Diamagnetism and the Landau bound combined

(a) A particle in the plane has H = Π² + V, where Π = p − A and ħ = 2m = 1. The field curl A is B = 6r, and V = 2r² + r. Enclose its lowest energy E₀ over all angular momenta.
(b) As in (a), with V = 3r² + r.
(c) As in (a), with V = 4r² + r.

Bounds are rounded outwards (lower ones down, upper ones up). Gaps and percentages come from the rounded numbers as printed.

(a) As [Π₁, Π₂] = iB, Π² − B is a square. By the diamagnetic inequality also Π² ≥ div W − W² for any radial field W, with div W = W′ + W/r. Mixing them in shares θ and 1 − θ gives H ≥ U = V + θB + (1 − θ)(div W − W²).

θ = 1 has U = 2r² + 7r, and so E₀ ≥ 0.

θ = 0 with W = 4r/3 + 1/6 has
  U = 2r² + r + (−16r²/9 − 4r/9 + 95/36 + 1/(6r)) = 2r²/9 + 5r/9 + 95/36 + 1/(6r)
  r(U − 13/4) = 2r³/9 + 5r²/9 − 11r/18 + 1/6 = (r − 1/2)²(2r/9 + 2/3) + r²/9 ≥ 0
so E₀ ≥ 13/4 = 3.25.

θ = 1/3 with W = 5r/3 + 2/3 has
  U = 2r² + r + (1/3)·6r + (2/3)(−25r²/9 − 20r/9 + 26/9 + 2/(3r)) = 4r²/27 + 41r/27 + 52/27 + 4/(9r)
  r(U − 32/9) = 4r³/27 + 41r²/27 − 44r/27 + 4/9 = (r − 1/2)²(4r/27 + 5/3) + 1/36 ≥ 0
so E₀ ≥ 32/9 > 3.555.

Upper bound. Take A azimuthal, of size 2r². Radial states see the potential 4r⁴ + 2r² + r. The state ψ = e^(−a²r²/2) has ⟨rⁿ⁺²⟩/⟨rⁿ⟩ = (n + 2)/(2a²) and ⟨r⟩ = √π/(2a), and kinetic energy a². So ⟨H⟩ = a² + 8/a⁴ + 2/a² + √π/(2a), which has a minimum near a = 1.70, and a = 5/3 gives E₀ ≤ 25/9 + 648/625 + 18/25 + 3√π/10 < 5.067.

So 3.555 ≤ E₀ ≤ 5.067, a gap of 40% of ⟨Π²⟩ (3.80). Numerically (uncertified) E₀ ≈ 5.0339. On the same scale the lower bounds 0.000, 3.250 and 3.555 miss it by 132%, 47% and 39%, and the upper by 0.87%.

(b) θ = 1 has U = 3r² + 7r, and so E₀ ≥ 0.

θ = 0 with W = 8r/5 + 1/5 has
  U = 3r² + r + (−64r²/25 − 16r/25 + 79/25 + 1/(5r)) = 11r²/25 + 9r/25 + 79/25 + 1/(5r)
  r(U − 23/6) = 11r³/25 + 9r²/25 − 101r/150 + 1/5 = (r − 1/2)²(11r/25 + 4/5) + r/60 ≥ 0
so E₀ ≥ 23/6 > 3.83.

θ = 1/4 with W = 2r + 1/2 has
  U = 3r² + r + (1/4)·6r + (3/4)(−4r² − 2r + 15/4 + 1/(2r)) = r + 45/16 + 3/(8r)
  r(U − 4) = r² − 19r/16 + 3/8 = (r − 19/32)² + 23/1024 ≥ 0
so E₀ ≥ 4.

Upper bound. Take A azimuthal, of size 2r². Radial states see the potential 4r⁴ + 3r² + r. The state ψ = e^(−a²r²/2) has ⟨rⁿ⁺²⟩/⟨rⁿ⟩ = (n + 2)/(2a²) and ⟨r⟩ = √π/(2a), and kinetic energy a². So ⟨H⟩ = a² + 8/a⁴ + 3/a² + √π/(2a), which has a minimum near a = 1.74, and a = 5/3 gives E₀ ≤ 25/9 + 648/625 + 27/25 + 3√π/10 < 5.43.

So 4.00 ≤ E₀ ≤ 5.43, a gap of 37% of ⟨Π²⟩ (3.85). Numerically (uncertified) E₀ ≈ 5.378. On the same scale the lower bounds 0.00, 3.83 and 4.00 miss it by 140%, 40% and 36%, and the upper by 1.4%.

(c) θ = 1 has U = 4r² + 7r, and so E₀ ≥ 0.

θ = 0 with W = 2r + 1/6 has
  U = 4r² + r + (−4r² − 2r/3 + 143/36 + 1/(6r)) = r/3 + 143/36 + 1/(6r)
  r(U − 22/5) = r²/3 − 77r/180 + 1/6 = (1/3)(r − 2/3)² + r/60 + 1/54 ≥ 0
so E₀ ≥ 22/5 = 4.4.

θ = 1/4 with W = 9r/4 + 1/4 has
  U = 4r² + r + (1/4)·6r + (3/4)(−81r²/16 − 9r/8 + 71/16 + 1/(4r)) = 13r²/64 + 53r/32 + 213/64 + 3/(16r)
  r(U − 319/72) = 13r³/64 + 53r²/32 − 635r/576 + 3/16 = (r − 1/3)²(13r/64 + 27/16) + 5r²/48 ≥ 0
so E₀ ≥ 319/72 > 4.430.

Upper bound. Take A azimuthal, of size 2r². Radial states see the potential 4r⁴ + 4r² + r. The state ψ = e^(−a²r²/2) has ⟨rⁿ⁺²⟩/⟨rⁿ⟩ = (n + 2)/(2a²) and ⟨r⟩ = √π/(2a), and kinetic energy a². So ⟨H⟩ = a² + 8/a⁴ + 4/a² + √π/(2a), which has a minimum near a = 1.77, and a = 7/4 gives E₀ ≤ 49/16 + 2048/2401 + 64/49 + 2√π/7 < 5.729.

So 4.430 ≤ E₀ ≤ 5.729, a gap of 33% of ⟨Π²⟩ (3.91). Numerically (uncertified) E₀ ≈ 5.7074. On the same scale the lower bounds 0.000, 4.400 and 4.430 miss it by 146%, 33% and 33%, and the upper by 0.55%.